Josephson array with an opposing second harmonic on the triangular lattice: moment bootstrap

On the infinite triangular lattice, each site has a phase θ and an integer charge n = −i∂/∂θ. A site has 6 neighbours. With θ_ij = θ_i − θ_j,
H = ½ Σ n_i² − (1/3) Σ_⟨ij⟩ cos θ_ij + (1/6) Σ_⟨ij⟩ cos 2θ_ij.
Bound the ground-state energy per site, e.

Bounds and proved ranges are rounded outwards (lower ends down, upper ends up). Gaps come from the rounded bounds.

A first lower bound is an uncertainty relation. Let C + iS = (1/3) Σ_j exp i(θ − θ_j) around a site, so that C² + S² ≤ 4. For A = n − i(0.4)S, A†A ≥ 0 reads n² ≥ 0.4C − 0.16S². Bounding each cos 2θ_ij by ±1, a site's energy is at least ½n² − ½C − 1/2 ≥ 0.08C² − 0.3C − 0.82, so e ≥ −1.10125.

Trial states give the upper bounds −0.2963 from a mean-field product with |⟨exp iθ⟩| = 0.74; −0.3013 from a product of clusters of 4 sites.

The bootstrap works with the moments of a large periodic lattice's ground state, which stays a ground state when averaged over the space group, complex conjugation, the global phase and (θ, n) → (−θ, −n). Let 1 be a neighbour of site 0, with a prime for another such neighbour, and average over the choices. Products are Weyl-ordered. Then
e = ½⟨n²⟩ − ⟨cos(θ₀ − θ₁)⟩ + ½⟨cos(2θ₀ − 2θ₁)⟩.
Minimizing this under constraints that the ground state obeys gives a lower bound. For any operators O, the matrix ⟨O†O′⟩ is positive (positivity), and ⟨[H, O]⟩ = 0 (stationarity). As no O can lower the energy, the matrix G(O, O′) = ½⟨O†[H, O′] + O′†[H, O]⟩ is positive too (stability). For example,
⟨[H, n₀ exp i(θ₀ − θ₁)]⟩ = −1/6 + (1/6)⟨cos(θ₀ − θ₁)⟩ − (5/6)⟨cos(θ₁ − θ₁′)⟩ − ⟨n₀n₁ cos(θ₀ − θ₁)⟩ + ⟨n₀² cos(θ₀ − θ₁)⟩ + (1/6)⟨cos(2θ₀ − 2θ₁)⟩ − (1/6)⟨cos(3θ₀ − 3θ₁)⟩ + (5/6)⟨cos(θ₀ + θ₁ − 2θ₁′)⟩ + (5/6)⟨cos(2θ₀ − θ₁ − θ₁′)⟩ − (5/6)⟨cos(3θ₀ − θ₁ − 2θ₁′)⟩ = 0
G(n, n) = ⟨cos(θ₀ − θ₁)⟩ − 2⟨cos(2θ₀ − 2θ₁)⟩
G(exp(iθ), exp(iθ)) = 1/2
G(n exp(iθ), n exp(iθ)) = 1/8 + (3/2)⟨n²⟩ + ⟨cos(θ₀ − θ₁)⟩ − 2⟨cos(2θ₀ − 2θ₁)⟩
G(exp(iθ), n exp(iθ)) = 1/4 + ⟨n²⟩

The first rung is positivity for the operators 1, n₀, and n_j and exp ±iθ_0j for the 6 neighbours j of site 0. Later rungs add stationarity and stability, which grow with the moments in use, and these groups of operators (not counting any that the first rung has):
phases (38 operators): exp iθ, exp 2iθ within two steps
far (60 operators): n and exp iθ_ij on bonds with an end within one step
two-step (54 operators): exp iθ_ik for two-step paths ijk that contain site 0
doubles (12 operators): exp 2iθ_ij on bonds at site 0
kicks (38 operators): exp iθ_i times 1, n_i, n_j or exp iθ_ij on the same bonds
currents (24 operators): n_i exp ±iθ_ij there
Each dual certificate is checked in interval arithmetic. Its residual is controlled by a priori bounds from ⟨n²⟩ ≤ 3.1, which holds because e is at most the energy of n = 0.

Each row keeps the earlier constraints. Where there was a choice, the first column shows the gap that each candidate would leave, and the best was taken. Gaps to −0.3013 are relative to the best trial state's gain over the state n = 0, which is 0.3013.
gap if added | added | moments | largest matrix | e ≥ | gap | seconds (other candidates excluded)
– | first rung | 11 | 20 | −0.6931 | 130% | 0.01
phases 122%, far 129%, two-step 126%, doubles 32%, kicks 25%, currents 30%, stationarity 130%, stability 130% | kicks | 33 | 38 | −0.3755 | 25% | 0.03
phases 22%, far 23%, two-step 24%, doubles 25%, currents 24%, stationarity 23%, stability 24% | phases | 51 | 50 | −0.3681 | 22% | 0.04
far 22%, two-step 22%, doubles 22%, currents 22%, stationarity 20%, stability 21% | stationarity | 51 | 50 | −0.3630 | 20% | 0.04
far 20%, two-step 20%, doubles 20%, currents 20%, stability 20% | stability | 334 | 50 | −0.3620 | 20% | 0.3
far 20%, two-step 20%, doubles 18%, currents 19% | doubles | 336 | 50 | −0.3546 | 18% | 0.3
far 17%, two-step 17%, currents 15% | currents | 374 | 56 | −0.3460 | 15% | 0.6
far 13%, two-step 14% | far | 576 | 116 | −0.3404 | 13% | 2
– | two-step | 744 | 158 | −0.3390 | 13% | 3
The last rung has 47 stationarity equations. Its gap is 17% without currents, 16% without doubles, 14% without stability, 14% without far and still 13% without any one of stationarity, two-step, kicks or phases.

Some optimal moments of the first and last rungs follow. They are uncertified, and quantities at an optimum use their unrounded values. Extremizing a moment on the last rung, with the energy held below the best trial state's, proves a range for it. A dash marks a first-rung moment that isn't in e.
moment | first rung | last rung | proved range
⟨n²⟩ | 0.08 | 0.38 | 0.28 to 0.52
⟨cos(θ₀ − θ₁)⟩ | 0.38 | 0.57 | 0.47 to 0.61
⟨n₀n₁⟩ | – | −0.05 | −0.12 to 0.04
⟨cos(2θ₀ − 2θ₁)⟩ | −0.71 | 0.08 | −0.01 to 0.11
At the last optimum, G(exp(iθ), n exp(iθ))² ≤ G(exp(iθ), exp(iθ)) G(n exp(iθ), n exp(iθ)) reads 0.627² ≤ 0.500 × 1.10. In all, −0.3390 ≤ e ≤ −0.3013. Fitted to the last rung's moments, the operator A ≈ n₀ − 0.25i Σ_j sin θ_0j + 0.1i Σ_j sin 2θ_0j has ⟨A†A⟩ = 0.0057 before rounding, against 0.38 for its first term alone, so its square is a nearly tight constraint.

With kicks, phases, stationarity, stability and doubles added, at other Josephson couplings:
factor | e ≥ | trial state's e | ⟨n²⟩
1/4 | −0.023 | −0.004 | 0.006 to 0.21
1/2 | −0.111 | −0.067 | 0.07 to 0.41
2 | −0.909 | −0.842 | 0.41 to 0.74
4 | −2.079 | −1.988 | 0.54 to 1.02